A particle in a heptomino

· A B ·
C D E F
G · · ·

A to G are unit squares. Bound the lowest eigenvalue λ of the continuum −∇² in the lettered region, with ψ = 0 on its walls. Which shared edges matter most to the lower bound?

Bounds are rounded outwards (lower ones down, upper ones up). Gaps, losses and percentages come from the printed bounds.

Enlarging the region lowers λ, so the enclosing 4×3 box gives λ ≥ π²(1/16 + 1/9) ≥ 1.713. Rounding it into a disc of the same area 7 also lowers it (Faber–Krahn), so λ ≥ 2.4048²π/7 ≥ 2.595. Along a wall-to-wall chord of length ℓ, the kinetic energy is at least π²/ℓ² per unit probability. Summed over the axis-parallel chords through a point, 1/ℓ² is 1/16 + 1/4 = 5/16 in C, D and E; 1/4 + 1/4 = 1/2 in A and B; 1/16 + 1 = 17/16 in F; 1/4 + 1 = 5/4 in G. So λ ≥ 5π²/16 ≥ 3.084.

The inscribed 2×2 rectangle ABDE gives λ ≤ π²/2 ≤ 4.935. A better trial state mixes the normalized ground states of two rectangles, each extended by zero: u₁ on ABDE (2×2, level 4.935) and u₂ on CDEF (4×1, level 10.49). Where they overlap, (∫uᵢuⱼ, ∫∇uᵢ·∇uⱼ) is (0.509, 1.58) for u₁u₂. These are rounded to the safe side, and ψ = 5u₁ + u₂ has ∫ψ² ≥ 31.09 and ∫|∇ψ|² ≤ 149.665, so λ ≤ 4.814.

Hersch's method gives each shared edge its own number p, and adds p∫ψ² over that edge to the energy on one side and −p∫ψ² on the other, which changes nothing in total. Each square then separates into intervals with these Robin coefficients at their ends (∞ at walls), and λ is at least the lowest square's level. The table gives each interval's two coefficients and its ground state, with rounded constants and coordinates measured within the square, and adds up the exact levels, each rounded down.

square | x ends: ground state | y ends: ground state | level ≥
A | (∞, 0.1): sin(1.63x) | (−0.4, ∞): sin(1.26(1−y)) | 2.66 + 1.59 = 4.25
B | (−0.1, ∞): sin(1.50(1−x)) | (−0.2, ∞): sin(1.43(1−y)) | 2.26 + 2.05 = 4.31
C | (∞, −1.4): sinh(1.14x) | (2.4, ∞): sin(2.36(1−y)) | −1.31 + 5.58 = 4.27
D | (1.4, 0): cos(0.967(1−x)) | (∞, 0.4): sin(1.79y) | 0.93 + 3.20 = 4.13
E | (0, 2.4): cos(1.13x) | (∞, 0.2): sin(1.69y) | 1.27 + 2.85 = 4.12
F | (−2.4, ∞): sinh(2.36(1−x)) | (∞, ∞): sin(πy) | −5.56 + 9.86 = 4.30
G | (∞, ∞): sin(πx) | (∞, −2.4): sinh(2.36y) | 9.86 − 5.56 = 4.30

Hence λ ≥ 4.12, set by E. Subdividing tightens this. Each row below uses the optimal p on its grid for the lower bound, and Rayleigh–Ritz with piecewise biquadratic functions for the upper one. Graded parts grow as 1:3:5:… from both ends.

parts per side | numbers p | functions | lower | upper | gap/upper | time
1 | 7 | 15 | 4.20 | 4.58 | 8.3% | 6 ms
2 equal | 42 | 85 | 4.33 | 4.52 | 4.2% | 10 ms
4 equal | 196 | 393 | 4.415 | 4.495 | 1.8% | 30 ms
8 equal | 840 | 1681 | 4.453 | 4.489 | 0.80% | 80 ms
8 graded | 840 | 1681 | 4.468 | 4.486 | 0.40% | 90 ms
16 graded | 3472 | 6945 | 4.4804 | 4.4854 | 0.11% | 0.4 s

The certificate's 4.12 closes 74% of the gap between the chords' 3.084 and the upper bound 4.4854.

The undivided squares give 4.207 with optimal p. Here one edge at a time is held at p = 0, a plain Neumann cut, and the others are re-optimized.

edge | size of its best p | λ ≥ | loss
E–F | 2.42 | 3.807 | 0.400
C–D | 1.43 | 3.869 | 0.338
C–G | 2.42 | 4.013 | 0.194
A–D | 0.40 | 4.059 | 0.148
B–E | 0.28 | 4.144 | 0.063
A–B | 0.07 | 4.204 | 0.003
D–E | 0.05 | 4.206 | 0.001